Is there a gap in a chain that penalizes one entangled pair state?

Each site of an infinite chain has the states |0⟩, |1⟩, |2⟩, and H = Σhᵢ, where hᵢ acts on 2 consecutive sites as P₁ + P₂, with orthogonal projectors on
P₁: |01⟩ + |10⟩ + |22⟩
P₂: |11⟩
Bound Δ, the infimum of the positive spectrum over all finite defects and domain walls between zero-energy states.

Lower bounds on the levels εₘ are rounded down.

The moves conserve the count 2N(1) + N(2). Up to period 3, the repeating patterns on which no term acts are 0, 02, 12 and 002.

On 3 sites, h₁+h₂ splits the strings on which it acts into connected classes:
001 010 022 100 220 (and 1 more with this spectrum): [[1,1,1,0,0], [1,2,1,1,1], [1,1,1,0,0], [0,1,0,1,1], [0,1,0,1,1]]/3, eigenvalues 0 (×3), 2/3, 4/3
011 101 110 122 221: [[4,1,0,0,1], [1,2,1,1,1], [0,1,4,1,0], [0,1,1,1,0], [1,1,0,0,1]]/3, characteristic polynomial x(3x² − 5x + 1)(3x² − 7x + 3), eigenvalues 0, (5 − √13)/6, (7 − √13)/6, (5 + √13)/6, (7 + √13)/6
111: 2
112 (and 1 more with this spectrum): 1

Lower bounds. Let εₘ be the least nonzero level of m consecutive terms with open ends. Terms more than 1 apart commute, so their products are ≥ 0, and ‖h‖ ≤ 1. Squaring the block and adding its translates, as Knabe did, then gives Δ ≥ (mεₘ − 1)/(m − 1), which no length below makes positive. A semidefinite program also looks for a γ for which H² − γH splits into positive m-term pieces and positive distant products, so Δ ≥ γ.
m | largest matrix | εₘ ≥ | in the class of | unknowns in the program | γ | seconds
2 | 5 | 0.2324 | 011 | 2 | fails (≈ −0.54) | 0.01
3 | 15 | 0.1615 | 0011 | 19 | fails (≈ −0.074) | 0.02
4 | 29 | 0.0931 | 01121 | 150 | fails (≈ −0.024) | 0.07
5 | 87 | 0.0744 | 001112 | – | not run | 0.05
6 | 181 | 0.0483 | 0011121 | – | not run | 0.2

Upper bounds. H maps a finite defect in such patterns only to other shapes and positions of it, and any positive level among these is at least Δ (z is the Bloch phase per step, tried at ±1). A search of dozens of defects for low levels gave these examples:
- …000 1 000… and …000 22 000… form a closed class, which travels in steps of 1. On it 3H = [[2+z+z⁻¹,1+z⁻¹], [1+z,1]]. At z = −1 there is 1 zero mode, and the next level is 1/3.
- …1212 2 2121…, …2121 0 1212…, …2121 10 2121… and …1212 01 1212… form a closed class, which travels in steps of 2. On it 3H = [[2,1+z⁻¹,1,1], [1+z,2,1,z], [1,1,4,0], [1,z⁻¹,0,4]]. Its rank is 3 at z = 1, with null vector (1, −1, 0, 0), but 4 at z = −1. So a band rises continuously from zero, as about 0.25 times the squared change in wave number.

Hence Δ = 0, and no block of any length could give a positive bound.